Uncertainty principles compared for a quadratic-plus-quartic potential in two dimensions

(a) A particle in two dimensions has H = −∇² + V with V = r⁴ + r²/4 (ħ²/2m = 1). E₀ is its lowest energy with angular momentum ℓ = 3. Find which inequalities for the kinetic energy T bound E₀, and how well.
(b) As in (a), with V = 4r⁴ + r²/4.
(c) As in (a), with V = 9r⁴ + r²/4.

Bounds are rounded outwards (lower ones down, upper ones up). Gaps and percentages come from the rounded numbers as printed.

(a) Writing ψ = r³e^(3iθ)f(r) makes f a radial function in 8 dimensions, with ∇²f = f″ + 7f′/r and weight r⁷.

The radial field r^q has divergence (q + 7)r^(q − 1), so Cauchy–Schwarz gives 4T⟨r^(2q)⟩ ≥ (q + 7)²⟨r^(q − 1)⟩². The power means ⟨r^k⟩^(1/k) grow with k.

Hardy, q = −1. T ≥ 9⟨1/r²⟩, so H ≥ U = r⁴ + r²/4 + 9/r², and
  r²(U − 17/2) = r⁶ + r⁴/4 − 17r²/2 + 9 = (r² − 3/2)²(r² + 5/4) + 2(r² − 7/4)² + 1/16 ≥ 0
gives E₀ ≥ 17/2 = 8.5.

Coulomb, q = 0. With s = 1/⟨1/r⟩, T ≥ 49/(4s²), while ⟨r⁴⟩ ≥ s⁴ and ⟨r²⟩ ≥ s². So ⟨H⟩ ≥ F = s⁴ + s²/4 + 49/(4s²), and
  s²(F − 262/25) = s⁶ + s⁴/4 − 262s²/25 + 49/4 = (s² − 9/5)²(s² + 147/40) + (7/40)(s² − 7/5)² ≥ 0
gives E₀ ≥ 262/25 = 10.48.

Heisenberg, q = 1. With s = √⟨r²⟩, T ≥ 16/s², while ⟨r⁴⟩ ≥ s⁴ and ⟨r²⟩ = s². So ⟨H⟩ ≥ F = s⁴ + s²/4 + 16/s², and
  s²(F − 62/5) = s⁶ + s⁴/4 − 62s²/5 + 16 = s²(s² − 15/8)² + 4(s² − 2)² + 27s²/320 ≥ 0
gives E₀ ≥ 62/5 = 12.4.

Upper bound. The mean energy of any trial state is at least E₀. The state f = e^(−ar²/2) has ⟨rⁿ⁺²⟩/⟨rⁿ⟩ = (n + 8)/(2a), and kinetic energy 4a. So ⟨H⟩ = 4a + 20/a² + 1/a, which has a minimum near a = 2.19, and a = 9/4 gives E₀ ≤ 9 + 320/81 + 4/9 = 1085/81 < 13.396.

A more flexible state does better. Take f = (1 + 4r²/5)φ with φ = e^(−7r²/5), so that f′/φ = −56r³/25 − 6r/5. Averaging over the normalized φ², ⟨rⁿ⁺²⟩/⟨rⁿ⟩ = 5(n + 8)/28, so ⟨r²⟩ = 10/7, ⟨r⁴⟩ = 125/49, ⟨r⁶⟩ = 1875/343 and ⟨r⁸⟩ = 9375/686. Then
  norm = ⟨16r⁴/25 + 8r²/5 + 1⟩ = 80/49 + 16/7 + 1 = 241/49
  kinetic = ⟨3136r⁶/625 + 672r⁴/125 + 36r²/25⟩ = 192/7 + 96/7 + 72/35 = 216/5
  potential = ⟨16r⁸/25 + 44r⁶/25 + 7r⁴/5 + r²/4⟩ = 3000/343 + 3300/343 + 25/7 + 5/14 = 2185/98
and E₀ ≤ (216/5 + 2185/98)/(241/49) = 32093/2410 < 13.317.

So 12.400 ≤ E₀ ≤ 13.317, a gap of 6.9% of the height above the bottom of the well. Numerically (uncertified) E₀ ≈ 13.3096. On the same scale the lower bounds 8.500, 10.480 and 12.400 miss it by 36%, 21% and 6.8%, and the upper bounds 13.396 and 13.317 by 0.65% and 0.056%.

(b) Hardy, q = −1. T ≥ 9⟨1/r²⟩, so H ≥ U = 4r⁴ + r²/4 + 9/r², and
  r²(U − 66/5) = 4r⁶ + r⁴/4 − 66r²/5 + 9 = (r² − 1)²(4r² + 29/5) + (49/20)(r² − 8/7)² ≥ 0
gives E₀ ≥ 66/5 = 13.2.

Coulomb, q = 0. With s = 1/⟨1/r⟩, T ≥ 49/(4s²), while ⟨r⁴⟩ ≥ s⁴ and ⟨r²⟩ ≥ s². So ⟨H⟩ ≥ F = 4s⁴ + s²/4 + 49/(4s²), and
  s²(F − 81/5) = 4s⁶ + s⁴/4 − 81s²/5 + 49/4 = (s² − 9/8)²(4s² + 29/4) + 2(s² − 99/80)² + 73/6400 ≥ 0
gives E₀ ≥ 81/5 = 16.2.

Heisenberg, q = 1. With s = √⟨r²⟩, T ≥ 16/s², while ⟨r⁴⟩ ≥ s⁴ and ⟨r²⟩ = s². So ⟨H⟩ ≥ F = 4s⁴ + s²/4 + 16/s², and
  s²(F − 58/3) = 4s⁶ + s⁴/4 − 58s²/3 + 16 = (s² − 5/4)²(4s² + 256/25) + s⁴/100 + s²/60 ≥ 0
gives E₀ ≥ 58/3 > 19.33.

Upper bound. The state f = e^(−ar²/2) has ⟨rⁿ⁺²⟩/⟨rⁿ⟩ = (n + 8)/(2a), and kinetic energy 4a. So ⟨H⟩ = 4a + 80/a² + 1/a, which has a minimum near a = 3.44, and a = 7/2 gives E₀ ≤ 14 + 320/49 + 2/7 = 1020/49 < 20.82.

A more flexible state does better. Take f = (1 + 3r²/2)φ with φ = e^(−9r²/4), so that f′/φ = −27r³/4 − 3r/2. Averaging over the normalized φ², ⟨rⁿ⁺²⟩/⟨rⁿ⟩ = (n + 8)/9, so ⟨r²⟩ = 8/9, ⟨r⁴⟩ = 80/81, ⟨r⁶⟩ = 320/243 and ⟨r⁸⟩ = 4480/2187. Then
  norm = ⟨9r⁴/4 + 3r² + 1⟩ = 20/9 + 8/3 + 1 = 53/9
  kinetic = ⟨729r⁶/16 + 81r⁴/4 + 9r²/4⟩ = 60 + 20 + 2 = 82
  potential = ⟨9r⁸ + 201r⁶/16 + 19r⁴/4 + r²/4⟩ = 4480/243 + 1340/81 + 380/81 + 2/9 = 9694/243
and E₀ ≤ (82 + 9694/243)/(53/9) = 29620/1431 < 20.70.

So 19.33 ≤ E₀ ≤ 20.70, a gap of 6.6% of the height above the bottom of the well. Numerically (uncertified) E₀ ≈ 20.683. On the same scale the lower bounds 13.20, 16.20 and 19.33 miss it by 36%, 22% and 6.5%, and the upper bounds 20.82 and 20.70 by 0.66% and 0.082%.

(c) Hardy, q = −1. T ≥ 9⟨1/r²⟩, so H ≥ U = 9r⁴ + r²/4 + 9/r², and
  r²(U − 17) = 9r⁶ + r⁴/4 − 17r² + 9 = 9r²(r² − 2/3)² + (49/4)(r² − 6/7)² ≥ 0
gives E₀ ≥ 17.

Coulomb, q = 0. With s = 1/⟨1/r⟩, T ≥ 49/(4s²), while ⟨r⁴⟩ ≥ s⁴ and ⟨r²⟩ ≥ s². So ⟨H⟩ ≥ F = 9s⁴ + s²/4 + 49/(4s²), and
  s²(F − 1351/64) = 9s⁶ + s⁴/4 − 1351s²/64 + 49/4 = (s² − 7/8)²(9s² + 16) ≥ 0
gives E₀ ≥ 1351/64 > 21.109.

Heisenberg, q = 1. With s = √⟨r²⟩, T ≥ 16/s², while ⟨r⁴⟩ ≥ s⁴ and ⟨r²⟩ = s². So ⟨H⟩ ≥ F = 9s⁴ + s²/4 + 16/s², and
  s²(F − 151/6) = 9s⁶ + s⁴/4 − 151s²/6 + 16 = (s² − 1)²(9s² + 23/12) + (49/3)(s² − 13/14)² ≥ 0
gives E₀ ≥ 151/6 > 25.166.

Upper bound. The state f = e^(−ar²/2) has ⟨rⁿ⁺²⟩/⟨rⁿ⟩ = (n + 8)/(2a), and kinetic energy 4a. So ⟨H⟩ = 4a + 180/a² + 1/a, which has a minimum near a = 4.50, and a = 9/2 gives E₀ ≤ 18 + 80/9 + 2/9 = 244/9 < 27.112.

A more flexible state does better. Take f = (1 + 5r²/2)φ with φ = e^(−3r²), so that f′/φ = −15r³ − r. Averaging over the normalized φ², ⟨rⁿ⁺²⟩/⟨rⁿ⟩ = (n + 8)/12, so ⟨r²⟩ = 2/3, ⟨r⁴⟩ = 5/9, ⟨r⁶⟩ = 5/9 and ⟨r⁸⟩ = 35/54. Then
  norm = ⟨25r⁴/4 + 5r² + 1⟩ = 125/36 + 10/3 + 1 = 281/36
  kinetic = ⟨225r⁶ + 30r⁴ + r²⟩ = 125 + 50/3 + 2/3 = 427/3
  potential = ⟨225r⁸/4 + 745r⁶/16 + 41r⁴/4 + r²/4⟩ = 875/24 + 3725/144 + 205/36 + 1/6 = 1091/16
and E₀ ≤ (427/3 + 1091/16)/(281/36) = 30315/1124 < 26.971.

So 25.166 ≤ E₀ ≤ 26.971, a gap of 6.7% of the height above the bottom of the well. Numerically (uncertified) E₀ ≈ 26.9407. On the same scale the lower bounds 17.000, 21.109 and 25.166 miss it by 37%, 22% and 6.6%, and the upper bounds 27.112 and 26.971 by 0.64% and 0.11%.